An exciton moving across a magnetic field

An electron and a hole with mass ratio m_h/m_e = 1.5 have pseudomomentum K = 2 across a field B = 1, which puts their guiding centres K/B = 2 apart. In units with reduced mass and Coulomb coupling 1, their relative motion has H = ½(p + A)² + 0.12(x − 2)² + 0.12y² − 1/r, with A = (−0.1y, 0.1x, 0). Enclose E, the lowest level with odd parity under z → −z, in the 3D continuum.

Bounds, including intermediate ones, are rounded outwards (lower ones down, upper ones up). Gaps and percentages come from the printed numbers.

Expanded, H = H₀ − 1/r with H₀ = ½p² + 0.125ρ² − 0.48x + 0.1L_z + 0.48, where ρ² = x² + y². Its normal modes have Ω⁴ − 0.52Ω² + 0.0576 = 0, or Ω = 0.4 and 0.6, and motion along z is free. So its spectrum in the sector starts at E₀ = 0.5.

By the diamagnetic inequality in the half-space z > 0, 0.285(p + A)² − 1/r ≥ −0.125/0.57. The rest of H is at least 0.3241, so E ≥ 0.1048. Giving 0.26p² to the attraction puts its level n = 2 at −0.125/0.52. Then H₀ − 0.26p² has Ω⁴ − 0.26Ω² + 0.0121 = 0, or Ω = 0.2464 and 0.4464; and a classical minimum of −0.02269, so it's at least 0.3237. Together, E ≥ 0.0833. From above, the trial function r e^(−λr) with nℓ, m = 2p, 0 has ⟨H⟩ = 0.5λ² − 0.5λ + 0.48 + 0.375/λ², and λ = 1.1 gives E ≤ 0.8450.

To prove E ≥ ε, show that H − ε has no negative eigenvalue. For a share t of the kinetic energy, write H − ε = [t(p² + λ²)/2 − 1/r] + W. The bracket is diagonal in the Sturmians, which are Coulomb functions with the common exponent λ and ⟨1/r⟩ = 1. Its entries are tλn − 1, with n = radial nodes + ℓ + 1, so only the first few are negative. If W ≥ 0, then W ≥ WP(PWP)⁻¹PW for any projector P (Aronszajn), and with P on a few Sturmians that leaves a finite matrix. For one function φ, with w = ⟨s, Wφ⟩ on each Sturmian s, the determinant changes sign, so that one negative eigenvalue is lifted, if ⟨φ, Wφ⟩ + Σw²/(tλn − 1) < 0. Sturmians left out of a table have w = 0.

Take t = 0.29, λ = 1.3 and ε = 0.15. Then H₀ − 0.145p² has Ω⁴ − 0.375Ω² + 0.02806 = 0, or Ω = 0.3213 and 0.5213; and a classical minimum of −0.008310, so it's at least 0.41299. That is at least ε + tλ²/2 = 0.39505, so W ≥ 0. For the single Sturmian φ with nℓ, m = 2p, 0, which L_z annihilates,
  Wφ = [1.846/r − 0.515 + 0.125ρ² − 0.48x]φ.
The table has each operator's element between s and φ at λ = 1. By scaling, w is their sum with the weights −0.515/1.3 ≈ −0.39615, 0.125/1.3³ ≈ 0.056896 and −0.48/1.3² ≈ −0.28402, plus 1.846 for s = φ.
s (nℓ, m) | overlap | ρ² | x | w | tλn − 1 | w²/(tλn − 1)
2p, 0 | 2 | 6 | 0 | 1.395 | −0.246 | −7.911
3p, 0 | −1 | −9 | 0 | −0.1159 | 0.131 | 0.1025
3d, 1 | 0 | 0 | −3√2/2 | 0.6025 | 0.131 | 2.771
3d, −1 | 0 | 0 | 3√2/2 | −0.6025 | 0.131 | 2.771
4p, 0 | 0 | 9√10/5 | 0 | 0.3239 | 0.508 | 0.2065
4d, 1 | 0 | 0 | √3/2 | −0.2460 | 0.508 | 0.1191
4d, −1 | 0 | 0 | −√3/2 | 0.2460 | 0.508 | 0.1191
4f, 0 | 0 | −12√10/5 | 0 | −0.4318 | 0.508 | 0.3670
5p, 0 | 0 | −3√5/5 | 0 | −0.07633 | 0.885 | 0.0066
5f, 0 | 0 | 6√5/5 | 0 | 0.1527 | 0.885 | 0.02635
The last column and ⟨φ, Wφ⟩ = 1.395 add up to −0.027 < 0. That lifts the bracket's only negative entry, so E ≥ 0.15.

Now P takes all Sturmians with n ≤ N. The upper bound is Rayleigh–Ritz's in the same shells, with its own λ, and both are checked in interval arithmetic.
N | functions | λ | t | lower | upper | gap/binding | seconds, given λ
2 | 1 | 1.3 | 0.29 | 0.15 | 0.85 | 3.7 | 0.01
3 | 4 | 1.3 | 0.24 | 0.215 | 0.50 | 1.5 | 0.02
4 | 10 | 1 | 0.32 | 0.242 | 0.42 | 0.93 | 0.02
6 | 35 | 1.5 | 0.16 | 0.274 | 0.339 | 0.34 | 0.02
8 | 84 | 1.5 | 0.146 | 0.292 | 0.319 | 0.14 | 0.08
11 | 220 | 1.5 | 0.139 | 0.3039 | 0.3112 | 0.038 | 0.4
15 | 560 | 2 | 0.084 | 0.3079 | 0.3091 | 0.0063 | 1
The binding energy obeys 0.1909 ≤ E₀ − E ≤ 0.1921, and relative gaps use its lower end. The earlier lower bounds fall short of the best upper one by 107% (diamagnetic inequality), 118% (shared kinetic energy) and 83% (one-function projection).

Keeping only the lowest angular momenta, at N = 11 and the same λ, with t searched afresh:
max ℓ | its weight in ψ at N = 15 (uncertified) | lower | upper
1 | 0.4484 | 0.15 | 0.81
2 | 0.3033 | 0.217 | 0.47
3 | 0.1039 | 0.252 | 0.393
4 | 0.0821 | 0.269 | 0.353
5 | 0.0276 | 0.284 | 0.334

The best Ritz function's moments (uncertified), with the first trial's in brackets, are ⟨1/r⟩ ≈ 0.289 (0.550), ⟨x²⟩ ≈ 4.27 (1.24), ⟨y²⟩ ≈ 0.954 (1.24), ⟨z²⟩ ≈ 13.6 (3.72), ⟨x⟩ ≈ 1.81 (0) and ⟨L_z⟩ ≈ −0.326 (0).

Other levels, bounded the same way:
sector | level | lower | upper | level − E ≥ | ≤
even in z | 1 | −0.02319 | −0.02318 | −0.33229 | −0.33108

Varying K/B, which leaves E₀ the same:
K/B | binding at least | at most
0.2 | 0.25892 | 0.25929
1.2 | 0.22879 | 0.22970
2 | 0.1909 | 0.1921
2.6 | 0.1637 | 0.1712